# Ruling out fractional charges with products of consecutive integers: 7 electrons in 6 orbitals of the radical cation of dimethylformamide

C₃H₇NO⁺, the radical cation of dimethylformamide (SMILES CN(C)C=O, with its heavy atoms numbered from the left). Bond lengths in Å: C4–O 1.19; C4–H12 1.10. We keep 7 electrons in 6 atom-centred combinations of ROHF/6-31G* orbitals of the doublet, and freeze the other 32. They are 1 = sp(C4→H12), 2 = s(H12), 3 = p(C4), 4 = p(O), 5 = p′(O), 6 = p(N). Only h_pp and the Coulomb integrals (pp|qq) are kept, with the mean field of the other repulsion integrals included in h.

H = Σ h_pq E_pq + ½ Σ (pq|rs) (E_pq E_rs − δ_qr E_ps), where E_pq = a†_p↑ a_q↑ + a†_p↓ a_q↓. It is defined by these rounded integrals, in millihartree, with h_pq = h_qp and (pq|rs) = (qp|rs) = (rs|pq). Any others are zero.
h11 = −3306, h22 = −2450, h33 = −3162, h44 = −3534, h55 = −3535, h66 = −2272
(11|11) = 845, (11|22) = 509, (11|33) = 635, (11|44) = 351, (11|55) = 363, (11|66) = 305, (22|22) = 811, (22|33) = 380, (22|44) = 245, (22|55) = 254, (22|66) = 227, (33|33) = 647, (33|44) = 385, (33|55) = 381, (33|66) = 314, (44|44) = 820, (44|55) = 715, (44|66) = 217, (55|55) = 770, (55|66) = 226, (66|66) = 625

Proved bounds with decimals are rounded down, and the gaps between bounds come from the printed numbers. Means, estimates and other approximate numbers below are rounded one at a time, so a list of them can miss its exact total in the last digit, and one that shows as zero may just be small. The bounds and gains that are used to compare choices come from unrounded coefficients, so a proof with rounded ones can differ from them. Choices that are combined are tuned again together, so their gains do not simply add.

With no hopping, H depends only on the occupations n_p, which are 0, 1 or 2 and add up to 7:
H = Σ h_pp n_p + ½ Σ (pp|pp) n_p (n_p − 1) + Σ_{p<q} (pp|qq) n_p n_q.
Its lowest value E belongs to the best way of assigning whole electrons to the atoms' orbitals. Finding that is hard in general, and a lower bound that is to stay tight as a real molecule's bonds are pulled apart has to solve a problem of this type. The aim is to prove which assignment is best without listing them all.

## Letting the occupations be any real numbers

Eliminate n6 with the total, and complete the square in each of the others. The weights are all positive, and the constant that is left gives E ≥ −13642.3. All the squares vanish when every orbital has the same potential, as in electronegativity equalization, which happens at
n ≈ (1.27, 0.60, 0.75, 1.42, 1.77, 1.19).

## A good assignment

Rounding these so as to keep their total gives the occupations 111121, with the energy −13578. Now try moving one electron at a time.
From 111121, the best moves change the energy by 106 for 1 → 3, 137 for 2 → 1, 116 for 3 → 1 and 25 for 5 → 4. None of them lowers it, so E ≤ −13578.

## Using that they are integers

Any sum q of occupations, with signs, is an integer, so (q − k)(q − k − 1) ≥ 0 for every integer k. Products of any two of the n_p and 2 − n_p are nonnegative too. We may subtract positive multiples of these from H, so long as its quadratic part stays positive, and complete the squares again. A product can help only if it is negative where the bound is now reached. And if the proof is to be exact, the product must be zero for the best assignment.

So in each round we use the unrounded occupations to evaluate (q − k)(q − k − 1) for every short sum q, with the k that makes it lowest, and every product of two of the n_p and 2 − n_p. Each table below has up to ten of the negative ones, picked to favour those that are short, strongly negative, and zero for our assignment. Rounding their tuned multiples can make the quadratic part negative, so we try five choices of safety margin and number of decimals, and keep the first whose bound rounds up to the highest integer.

## Round 1

With sums of up to four occupations, there are 302 products to choose from.

| product | its value there | gain, if it alone is added (computed) |
| --- | --- | --- |
| (n1 − 1)(n1 − 2) | −0.20 | 7 |
| (n4 − 1)(n4 − 2) | −0.24 | 14 |
| (n5 − 1)(n5 − 2) | −0.18 | 4 |
| (n6 − 1)(n6 − 2) | −0.16 | 11 |
| n2 (n2 − 1) | −0.24 | 44 |
| n3 (n3 − 1) | −0.19 | 4 |
| (n1 + n6 − 2)(n1 + n6 − 3) | −0.25 | 14 |
| (n2 + n5 − 2)(n2 + n5 − 3) | −0.23 | 8 |
| (n3 + n5 − 2)(n3 + n5 − 3) | −0.25 | 9 |
| (n4 + n6 − 2)(n4 + n6 − 3) | −0.24 | 9 |

Each of these is zero for 111121.

Tuning all the multiples together, and leaving out those that add little, subtract
58(n4 − 1)(n4 − 2) + 49(n6 − 1)(n6 − 2) + 203 n2 (n2 − 1) + 17 n3 (n3 − 1)
Completing the squares exactly then gives E ≥ −13582.0.

## Round 2

With the best multiples, the squares now vanish at n ≈ (0.91, 1.00, 1.00, 1.00, 2.09, 1.00).

| product | its value there | gain, if it alone is added (computed) |
| --- | --- | --- |
| (n5 − 2)(n5 − 3) | −0.09 | 1 |
| n1 (n1 − 1) | −0.09 | 2 |
| n5 (2 − n5) | −0.20 | 2 |
| (n1 + n2 − 1)(n1 + n2 − 2) | −0.09 | 3 |
| (n1 + n3 − 1)(n1 + n3 − 2) | −0.09 | 3 |
| (n1 − n5 + 2)(n1 − n5 + 1) | −0.15 | 1 |
| (n1 + n2 − n5 + 1)(n1 + n2 − n5) | −0.15 | 1 |
| (n1 + n3 − n5 + 1)(n1 + n3 − n5) | −0.15 | 2 |
| (n1 + n4 − n5 + 1)(n1 + n4 − n5) | −0.15 | 0 |
| (n1 + n6 − n5 + 1)(n1 + n6 − n5) | −0.15 | 1 |

Each of these is zero for 111121.

Tuning all the multiples together, and leaving out those that add little, subtract in all
54(n4 − 1)(n4 − 2) + 231 n2 (n2 − 1) + 31 n3 (n3 − 1) + 35(n1 + n2 − 1)(n1 + n2 − 2) + 48(n1 + n3 − 1)(n1 + n3 − 2)
Completing the squares exactly then gives E ≥ −13578.1.

## Result

Every assignment has an integer energy, so the bound can be rounded up. That proves that E = −13578 exactly for this Hamiltonian, and that no assignment is better than 111121. Letting the occupations be any real numbers made the first bound too low by about 64 millihartree.

# The same method for 4 electrons in 6 orbitals of [H₂B···H···CH₂CH₃]⁺ with H1 1.56 Å from B and 1.21 Å from C5

The reacting complex [H₂B···H···CH₂CH₃]⁺, with H1 1.56 Å from B and 1.21 Å from C5, in a straight line. Bond lengths in Å: B–H4 1.16. We keep 4 electrons in 6 atom-centred combinations of RHF/6-31G* orbitals, and freeze the other 20. They are 1 = s(H1), 2 = sp(B), 3 = sp(C5), 4 = sp(B→H4), 5 = s(H4), 6 = p(B). Only h_pp and the Coulomb integrals (pp|qq) are kept, with the mean field of the other repulsion integrals included in h.

H = Σ h_pq E_pq + ½ Σ (pq|rs) (E_pq E_rs − δ_qr E_ps), where E_pq = a†_p↑ a_q↑ + a†_p↓ a_q↓. It is defined by these rounded integrals, in units of 5 millihartree, with h_pq = h_qp and (pq|rs) = (qp|rs) = (rs|pq). Any others are zero.
h11 = −327, h22 = −338, h33 = −264, h44 = −337, h55 = −306, h66 = −317
(11|11) = 178, (11|22) = 80, (11|33) = 95, (11|44) = 61, (11|55) = 44, (11|66) = 61, (22|22) = 114, (22|33) = 47, (22|44) = 102, (22|55) = 68, (22|66) = 92, (33|33) = 149, (33|44) = 39, (33|55) = 31, (33|66) = 40, (44|44) = 131, (44|55) = 95, (44|66) = 98, (55|55) = 174, (55|66) = 69, (66|66) = 96

With no hopping, H depends only on the occupations n_p, which are 0, 1 or 2 and add up to 4:
H = Σ h_pp n_p + ½ Σ (pp|pp) n_p (n_p − 1) + Σ_{p<q} (pp|qq) n_p n_q.
Its lowest value E belongs to the best way of assigning whole electrons to the atoms' orbitals.

## Letting the occupations be any real numbers

Eliminate n6 with the total, and complete the square in each of the others. The weights are all positive, and the constant that is left gives E ≥ −901.69. All the squares vanish when every orbital has the same potential, as in electronegativity equalization, which happens at
n ≈ (0.69, 0.69, 0.69, 0.25, 0.82, 0.86).

## A good assignment

Rounding these so as to keep their total gives the occupations 110011, with the energy −874. Now try moving one electron at a time.
From 110011, the best moves change the energy by −4 for 1 → 3, 0 for 2 → 3, 7 for 2 → 6 and 4 for 6 → 3. Take 1 → 3.
From 011011, the best moves change the energy by 4 for 2 → 1, 4 for 3 → 1, 8 for 6 → 1 and 7 for 6 → 2. None of them lowers it, so E ≤ −878.

## Round 1

With sums of up to four occupations, there are 302 products to choose from.

| product | its value there | gain, if it alone is added (computed) |
| --- | --- | --- |
| n1 (n1 − 1) | −0.21 | 4.2 |
| n2 (n2 − 1) | −0.21 | 0.9 |
| n3 (n3 − 1) | −0.22 | 5.4 |
| n4 (n4 − 1) | −0.19 | 0.7 |
| n5 (n5 − 1) | −0.15 | 1.7 |
| (n1 + n5 − 1)(n1 + n5 − 2) | −0.25 | 6.0 |
| (n1 + n6 − 1)(n1 + n6 − 2) | −0.25 | 1.4 |
| (n2 + n5 − 1)(n2 + n5 − 2) | −0.25 | 1.8 |
| (n3 + n5 − 1)(n3 + n5 − 2) | −0.25 | 7.5 |
| (n3 + n6 − 1)(n3 + n6 − 2) | −0.25 | 1.8 |

Each of these is zero for 011011.

Tuning all the multiples together, and leaving out those that add little, subtract
10 n1 (n1 − 1) + 10 n3 (n3 − 1) + 2 n4 (n4 − 1) + 18(n1 + n5 − 1)(n1 + n5 − 2) + 24(n3 + n5 − 1)(n3 + n5 − 2) + 4(n3 + n6 − 1)(n3 + n6 − 2)
Completing the squares exactly then gives E ≥ −885.96.

## Round 2

With the best multiples the quadratic part becomes flat in some directions, so the bound is now reached on a whole line or plane, and what matters is a product's mean over a distribution there. The distribution that the products so far can't rule out has means and variances of about
(0.69, 0.67, 0.79, 0.03, 1.00, 0.82) and (0.21, 0.02, 0.17, 0.03, 0.00, 0.01).

| product | its mean there | gain, if it alone is added (computed) |
| --- | --- | --- |
| n2 (n2 − 1) | −0.20 | 0.7 |
| n6 (n6 − 1) | −0.14 | 0.3 |
| (n1 + n3 − 1)(n1 + n3 − 2) | −0.25 | 7.5 |
| (n2 + n4)(n2 + n4 − 1) | −0.21 | 0.5 |
| (n2 + n5 − 1)(n2 + n5 − 2) | −0.20 | 0.7 |
| (n2 + n6 − 1)(n2 + n6 − 2) | −0.20 | 0.8 |
| (n2 − n5 + 1)(n2 − n5) | −0.20 | 0.5 |
| (n1 + n3 + n5 − 2)(n1 + n3 + n5 − 3) | −0.25 | 1.6 |
| (n1 + n3 − n5)(n1 + n3 − n5 − 1) | −0.25 | 3.4 |
| (n2 + n4 + n6 − 1)(n2 + n4 + n6 − 2) | −0.25 | 1.6 |

Each of these is zero for 011011.

Tuning all the multiples together, and leaving out those that add little, subtract in all
22 n1 (n1 − 1) + 20 n3 (n3 − 1) + 17(n3 + n5 − 1)(n3 + n5 − 2) + 3(n3 + n6 − 1)(n3 + n6 − 2) + 38(n1 + n3 − 1)(n1 + n3 − 2)
Completing the squares exactly then gives E ≥ −878.87.

## Result

Every assignment has an integer energy, so the bound can be rounded up. That proves that E = −878 exactly for this Hamiltonian, and that no assignment is better than 011011. Letting the occupations be any real numbers made the first bound too low by about 118 millihartree.

# The same method for H₆⁻ on a cubic lattice with spacing 1.00 Å

H₆⁻, on the sites (0,0,1), (0,1,1), (1,0,1), (1,1,0), (1,1,1), (1,2,0) of a cubic lattice with spacing 1.00 Å. We keep all 7 electrons, in 6 atom-centred combinations of ROHF/STO-6G orbitals of the quartet. They are 1 = s(H1), 2 = s(H2), 3 = s(H3), 4 = s(H4), 5 = s(H5), 6 = s(H6). Only h_pp and the Coulomb integrals (pp|qq) are kept, with the mean field of the other repulsion integrals included in h.

H = Σ h_pq E_pq + ½ Σ (pq|rs) (E_pq E_rs − δ_qr E_ps), where E_pq = a†_p↑ a_q↑ + a†_p↓ a_q↓. It is defined by these rounded integrals, in units of 5 millihartree, with h_pq = h_qp and (pq|rs) = (qp|rs) = (rs|pq). Any others are zero.
h11 = −424, h22 = −455, h33 = −441, h44 = −460, h55 = −488, h66 = −388
(11|11) = 176, (11|22) = 89, (11|33) = 89, (11|44) = 58, (11|55) = 66, (11|66) = 41, (22|22) = 177, (22|33) = 65, (22|44) = 69, (22|55) = 90, (22|66) = 58, (33|33) = 177, (33|44) = 70, (33|55) = 91, (33|66) = 45, (44|44) = 178, (44|55) = 90, (44|66) = 88, (55|55) = 187, (55|66) = 70, (66|66) = 167

With no hopping, H depends only on the occupations n_p, which are 0, 1 or 2 and add up to 7:
H = Σ h_pp n_p + ½ Σ (pp|pp) n_p (n_p − 1) + Σ_{p<q} (pp|qq) n_p n_q.
Its lowest value E belongs to the best way of assigning whole electrons to the atoms' orbitals.

## Letting the occupations be any real numbers

Eliminate n6 with the total, and complete the square in each of the others. The weights are all positive, and the constant that is left gives E ≥ −1529.91. All the squares vanish when every orbital has the same potential, as in electronegativity equalization, which happens at
n ≈ (1.18, 1.17, 1.19, 1.12, 1.00, 1.34).

## A good assignment

Rounding these so as to keep their total gives the occupations 111112, with the energy −1496. Now try moving one electron at a time.
From 111112, the best moves change the energy by 14 for 6 → 1, 12 for 6 → 2, 15 for 6 → 3 and 12 for 6 → 4. None of them lowers it, so E ≤ −1496.

## Round 1

With sums of up to four occupations, there are 302 products to choose from.

| product | its value there | gain, if it alone is added (computed) |
| --- | --- | --- |
| (n1 − 1)(n1 − 2) | −0.15 | 1.8 |
| (n2 − 1)(n2 − 2) | −0.14 | 1.7 |
| (n3 − 1)(n3 − 2) | −0.15 | 2.0 |
| (n6 − 1)(n6 − 2) | −0.23 | 7.7 |
| (n1 + n3 − 2)(n1 + n3 − 3) | −0.23 | 6.5 |
| (n1 + n6 − 2)(n1 + n6 − 3) | −0.25 | 7.7 |
| (n2 + n3 − 2)(n2 + n3 − 3) | −0.23 | 3.7 |
| (n2 + n6 − 2)(n2 + n6 − 3) | −0.25 | 8.5 |
| (n3 + n6 − 2)(n3 + n6 − 3) | −0.25 | 7.2 |
| (n4 + n6 − 2)(n4 + n6 − 3) | −0.25 | 11.7 |

Each of these is zero for 111112.

Tuning all the multiples together, and leaving out those that add little, subtract
14.9(n1 − 1)(n1 − 2) + 21.9(n2 − 1)(n2 − 2) + 12.1(n3 − 1)(n3 − 2) + 16.6(n6 − 1)(n6 − 2) + 19.7(n1 + n3 − 2)(n1 + n3 − 3) + 15(n1 + n6 − 2)(n1 + n6 − 3) + 14.7(n2 + n6 − 2)(n2 + n6 − 3) + 14.5(n3 + n6 − 2)(n3 + n6 − 3) + 30.3(n4 + n6 − 2)(n4 + n6 − 3)
Completing the squares exactly then gives E ≥ −1497.75.

## Round 2

With the best multiples the quadratic part becomes flat in some directions, so the bound is now reached on a whole line or plane, and what matters is a product's mean over a distribution there. The distribution that the products so far can't rule out has means and variances of about
(1.07, 1.08, 1.00, 1.26, 1.03, 1.55) and (0.07, 0.07, 0.00, 0.01, 0.05, 0.25).

| product | its mean there | gain, if it alone is added (computed) |
| --- | --- | --- |
| (n4 − 1)(n4 − 2) | −0.18 | 1.7 |
| (n1 + n4 − 2)(n1 + n4 − 3) | −0.14 | 1.5 |
| (n2 + n4 − 2)(n2 + n4 − 3) | −0.11 | 0.9 |
| (n3 + n4 − 2)(n3 + n4 − 3) | −0.18 | 1.7 |
| (n3 − n4 + 1)(n3 − n4) | −0.18 | 1.1 |
| (n4 − n5)(n4 − n5 − 1) | −0.16 | 0.5 |
| (n5 + n6 − 2)(n5 + n6 − 3) | −0.16 | 1.7 |
| (n1 + n2 + n4 − 3)(n1 + n2 + n4 − 4) | −0.16 | 1.7 |
| (n3 + n5 + n6 − 3)(n3 + n5 + n6 − 4) | −0.16 | 1.7 |
| (n1 + n2 + n4 − n5 − 2)(n1 + n2 + n4 − n5 − 3) | −0.23 | 1.7 |

Each of these is zero for 111112.

Tuning all the multiples together, and leaving out those that add little, subtract in all
16(n2 − 1)(n2 − 2) + 30(n1 + n3 − 2)(n1 + n3 − 3) + 16(n1 + n6 − 2)(n1 + n6 − 3) + 16(n2 + n6 − 2)(n2 + n6 − 3) + 20(n3 + n6 − 2)(n3 + n6 − 3) + 30(n4 + n6 − 2)(n4 + n6 − 3) + 20(n5 + n6 − 2)(n5 + n6 − 3)
Completing the squares exactly then gives E ≥ −1496.14.

## Result

Every assignment has an integer energy, so the bound can be rounded up. That proves that E = −1496 exactly for this Hamiltonian, and that no assignment is better than 111112. Letting the occupations be any real numbers made the first bound too low by about 170 millihartree.

# The same method for H₆⁻ on a cubic lattice with spacing 1.50 Å

H₆⁻, on the sites (0,0,1), (0,1,1), (1,0,1), (1,1,0), (1,1,1), (1,2,0) of a cubic lattice with spacing 1.50 Å. We keep all 7 electrons, in 6 atom-centred combinations of ROHF/STO-6G orbitals of the quartet. They are 1 = s(H1), 2 = s(H2), 3 = s(H3), 4 = s(H4), 5 = s(H5), 6 = s(H6). Only h_pp and the Coulomb integrals (pp|qq) are kept, with the mean field of the other repulsion integrals included in h.

H = Σ h_pq E_pq + ½ Σ (pq|rs) (E_pq E_rs − δ_qr E_ps), where E_pq = a†_p↑ a_q↑ + a†_p↓ a_q↓. It is defined by these rounded integrals, in units of 5 millihartree, with h_pq = h_qp and (pq|rs) = (qp|rs) = (rs|pq). Any others are zero.
h11 = −343, h22 = −363, h33 = −355, h44 = −363, h55 = −390, h66 = −308
(11|11) = 162, (11|22) = 67, (11|33) = 67, (11|44) = 40, (11|55) = 48, (11|66) = 28, (22|22) = 163, (22|33) = 48, (22|44) = 49, (22|55) = 67, (22|66) = 40, (33|33) = 163, (33|44) = 49, (33|55) = 68, (33|66) = 31, (44|44) = 163, (44|55) = 67, (44|66) = 67, (55|55) = 166, (55|66) = 49, (66|66) = 159

With no hopping, H depends only on the occupations n_p, which are 0, 1 or 2 and add up to 7:
H = Σ h_pp n_p + ½ Σ (pp|pp) n_p (n_p − 1) + Σ_{p<q} (pp|qq) n_p n_q.
Its lowest value E belongs to the best way of assigning whole electrons to the atoms' orbitals.

## Letting the occupations be any real numbers

Eliminate n6 with the total, and complete the square in each of the others. The weights are all positive, and the constant that is left gives E ≥ −1313.41. All the squares vanish when every orbital has the same potential, as in electronegativity equalization, which happens at
n ≈ (1.20, 1.15, 1.17, 1.13, 1.08, 1.27).

## A good assignment

Rounding these so as to keep their total gives the occupations 111112, with the energy −1271. Now try moving one electron at a time.
From 111112, the best moves change the energy by 3 for 6 → 1, 5 for 6 → 2, 5 for 6 → 3 and 6 for 6 → 4. None of them lowers it, so E ≤ −1271.

## Round 1

With sums of up to four occupations, there are 302 products to choose from.

| product | its value there | gain, if it alone is added (computed) |
| --- | --- | --- |
| (n1 − 1)(n1 − 2) | −0.16 | 2.5 |
| (n2 − 1)(n2 − 2) | −0.13 | 1.5 |
| (n3 − 1)(n3 − 2) | −0.14 | 1.9 |
| (n6 − 1)(n6 − 2) | −0.20 | 5.1 |
| (n1 + n2 − 2)(n1 + n2 − 3) | −0.23 | 6.0 |
| (n1 + n3 − 2)(n1 + n3 − 3) | −0.23 | 6.9 |
| (n1 + n6 − 2)(n1 + n6 − 3) | −0.25 | 8.1 |
| (n2 + n6 − 2)(n2 + n6 − 3) | −0.24 | 7.0 |
| (n3 + n6 − 2)(n3 + n6 − 3) | −0.25 | 7.1 |
| (n4 + n6 − 2)(n4 + n6 − 3) | −0.24 | 8.5 |

Each of these is zero for 111112.

Tuning all the multiples together, and leaving out those that add little, subtract
14(n2 − 1)(n2 − 2) + 17(n3 − 1)(n3 − 2) + 23(n1 + n2 − 2)(n1 + n2 − 3) + 24(n1 + n3 − 2)(n1 + n3 − 3) + 26(n1 + n6 − 2)(n1 + n6 − 3) + 20(n2 + n6 − 2)(n2 + n6 − 3) + 15(n3 + n6 − 2)(n3 + n6 − 3) + 36(n4 + n6 − 2)(n4 + n6 − 3)
Completing the squares exactly then gives E ≥ −1279.06.

## Round 2

With the best multiples the quadratic part becomes flat in some directions, so the bound is now reached on a whole line or plane, and what matters is a product's mean over a distribution there. The distribution that the products so far can't rule out has means and variances of about
(1.04, 1.02, 1.02, 1.45, 1.42, 1.06) and (0.01, 0.02, 0.02, 0.01, 0.02, 0.16).

| product | its mean there | gain, if it alone is added (computed) |
| --- | --- | --- |
| (n4 − 1)(n4 − 2) | −0.24 | 3.1 |
| (n5 − 1)(n5 − 2) | −0.22 | 3.0 |
| (n1 + n4 − 2)(n1 + n4 − 3) | −0.25 | 3.2 |
| (n1 + n5 − 2)(n1 + n5 − 3) | −0.19 | 1.3 |
| (n1 − n5 + 1)(n1 − n5) | −0.23 | 1.0 |
| (n2 + n4 − 2)(n2 + n4 − 3) | −0.25 | 2.3 |
| (n2 − n5 + 1)(n2 − n5) | −0.24 | 0.9 |
| (n3 + n4 − 2)(n3 + n4 − 3) | −0.25 | 2.3 |
| (n3 − n5 + 1)(n3 − n5) | −0.24 | 0.9 |
| (n5 + n6 − 2)(n5 + n6 − 3) | −0.18 | 1.6 |

Each of these is zero for 111112.

Tuning all the multiples together, and leaving out those that add little, subtract in all
13(n2 − 1)(n2 − 2) + 9(n3 − 1)(n3 − 2) + 19(n1 + n2 − 2)(n1 + n2 − 3) + 22(n1 + n3 − 2)(n1 + n3 − 3) + 24(n1 + n6 − 2)(n1 + n6 − 3) + 15(n2 + n6 − 2)(n2 + n6 − 3) + 16(n3 + n6 − 2)(n3 + n6 − 3) + 34(n4 + n6 − 2)(n4 + n6 − 3) + 15(n5 − 1)(n5 − 2) + 13(n1 + n4 − 2)(n1 + n4 − 3) + 10(n3 + n4 − 2)(n3 + n4 − 3) + 10(n5 + n6 − 2)(n5 + n6 − 3)
Completing the squares exactly then gives E ≥ −1271.09.

## Result

Every assignment has an integer energy, so the bound can be rounded up. That proves that E = −1271 exactly for this Hamiltonian, and that no assignment is better than 111112. Letting the occupations be any real numbers made the first bound too low by about 212 millihartree.

# The same method for H₆⁻ on a cubic lattice with spacing 2.30 Å

H₆⁻, on the sites (0,0,1), (0,1,1), (1,0,1), (1,1,0), (1,1,1), (1,2,0) of a cubic lattice with spacing 2.30 Å. We keep all 7 electrons, in 6 atom-centred combinations of ROHF/STO-6G orbitals of the quartet. They are 1 = s(H1), 2 = s(H2), 3 = s(H3), 4 = s(H4), 5 = s(H5), 6 = s(H6). Only h_pp and the Coulomb integrals (pp|qq) are kept, with the mean field of the other repulsion integrals included in h.

H = Σ h_pq E_pq + ½ Σ (pq|rs) (E_pq E_rs − δ_qr E_ps), where E_pq = a†_p↑ a_q↑ + a†_p↓ a_q↓. It is defined by these rounded integrals, in units of 5 millihartree, with h_pq = h_qp and (pq|rs) = (qp|rs) = (rs|pq). Any others are zero.
h11 = −264, h22 = −277, h33 = −273, h44 = −277, h55 = −297, h66 = −238
(11|11) = 156, (11|22) = 46, (11|33) = 46, (11|44) = 27, (11|55) = 32, (11|66) = 19, (22|22) = 156, (22|33) = 32, (22|44) = 32, (22|55) = 46, (22|66) = 27, (33|33) = 156, (33|44) = 33, (33|55) = 46, (33|66) = 21, (44|44) = 156, (44|55) = 46, (44|66) = 46, (55|55) = 156, (55|66) = 32, (66|66) = 155

With no hopping, H depends only on the occupations n_p, which are 0, 1 or 2 and add up to 7:
H = Σ h_pp n_p + ½ Σ (pp|pp) n_p (n_p − 1) + Σ_{p<q} (pp|qq) n_p n_q.
Its lowest value E belongs to the best way of assigning whole electrons to the atoms' orbitals.

## Letting the occupations be any real numbers

Eliminate n6 with the total, and complete the square in each of the others. The weights are all positive, and the constant that is left gives E ≥ −1083.53. All the squares vanish when every orbital has the same potential, as in electronegativity equalization, which happens at
n ≈ (1.18, 1.16, 1.18, 1.14, 1.14, 1.21).

## A good assignment

Rounding these so as to keep their total gives the occupations 111112, with the energy −1033. Now try moving one electron at a time.
From 111112, the best moves change the energy by 0 for 6 → 1, 0 for 6 → 2, −1 for 6 → 3 and −1 for 6 → 5. Take 6 → 3.
From 112111, the best moves change the energy by 1 for 3 → 1, 1 for 3 → 2, 0 for 3 → 5 and 1 for 3 → 6. None of them lowers it, so E ≤ −1034.

## Round 1

With sums of up to four occupations, there are 302 products to choose from.

| product | its value there | gain, if it alone is added (computed) |
| --- | --- | --- |
| (n1 − 1)(n1 − 2) | −0.14 | 2.2 |
| (n2 − 1)(n2 − 2) | −0.13 | 1.7 |
| (n3 − 1)(n3 − 2) | −0.14 | 2.2 |
| (n4 − 1)(n4 − 2) | −0.12 | 1.4 |
| (n5 − 1)(n5 − 2) | −0.12 | 1.3 |
| (n6 − 1)(n6 − 2) | −0.16 | 3.3 |
| (n1 + n3 − 2)(n1 + n3 − 3) | −0.23 | 6.3 |
| (n1 + n6 − 2)(n1 + n6 − 3) | −0.24 | 6.3 |
| (n2 + n6 − 2)(n2 + n6 − 3) | −0.23 | 5.9 |
| (n3 + n6 − 2)(n3 + n6 − 3) | −0.24 | 6.2 |

Each of these is zero for 112111.

Tuning all the multiples together, and leaving out those that add little, subtract
43(n1 − 1)(n1 − 2) + 48(n2 − 1)(n2 − 2) + 46(n3 − 1)(n3 − 2) + 48(n4 − 1)(n4 − 2) + 48(n5 − 1)(n5 − 2) + 58(n6 − 1)(n6 − 2) + 15(n1 + n3 − 2)(n1 + n3 − 3)
Completing the squares exactly then gives E ≥ −1039.82.

## Round 2

With the best multiples the quadratic part becomes flat in some directions, so the bound is now reached on a whole line or plane, and what matters is a product's mean over a distribution there. The distribution that the products so far can't rule out has means and variances of about
(1.12, 1.29, 1.05, 1.25, 1.15, 1.13) and (0.11, 0.20, 0.05, 0.19, 0.13, 0.11).

| product | its mean there | gain, if it alone is added (computed) |
| --- | --- | --- |
| (n1 + n2 − 2)(n1 + n2 − 3) | −0.23 | 1.6 |
| (n1 + n4 − 2)(n1 + n4 − 3) | −0.21 | 0.4 |
| (n2 + n5 − 2)(n2 + n5 − 3) | −0.16 | 0.4 |
| (n2 + n6 − 2)(n2 + n6 − 3) | −0.22 | 0.3 |
| (n4 + n5 − 2)(n4 + n5 − 3) | −0.19 | 0.2 |
| (n4 + n6 − 2)(n4 + n6 − 3) | −0.23 | 1.7 |
| (n1 + n2 + n6 − 3)(n1 + n2 + n6 − 4) | −0.20 | 0.9 |
| (n1 + n4 + n5 − 3)(n1 + n4 + n5 − 4) | −0.20 | 0.3 |
| (n2 + n3 + n6 − 3)(n2 + n3 + n6 − 4) | −0.20 | 0.3 |
| (n3 + n4 + n5 − 3)(n3 + n4 + n5 − 4) | −0.20 | 0.9 |

Each of these is zero for 112111.

Tuning all the multiples together, and leaving out those that add little, subtract in all
41.7(n1 − 1)(n1 − 2) + 46.6(n2 − 1)(n2 − 2) + 48.3(n3 − 1)(n3 − 2) + 40.3(n4 − 1)(n4 − 2) + 48(n5 − 1)(n5 − 2) + 53.6(n6 − 1)(n6 − 2) + 12.5(n1 + n3 − 2)(n1 + n3 − 3) + 9.4(n1 + n2 − 2)(n1 + n2 − 3) + 4.8(n1 + n4 − 2)(n1 + n4 − 3) + 0.9(n2 + n5 − 2)(n2 + n5 − 3) + 14.3(n4 + n6 − 2)(n4 + n6 − 3) + 5(n3 + n4 + n5 − 3)(n3 + n4 + n5 − 4)
Completing the squares exactly then gives E ≥ −1034.13.

## Result

Every assignment has an integer energy, so the bound can be rounded up. That proves that E = −1034 exactly for this Hamiltonian, and that no assignment is better than 112111. Letting the occupations be any real numbers made the first bound too low by about 248 millihartree.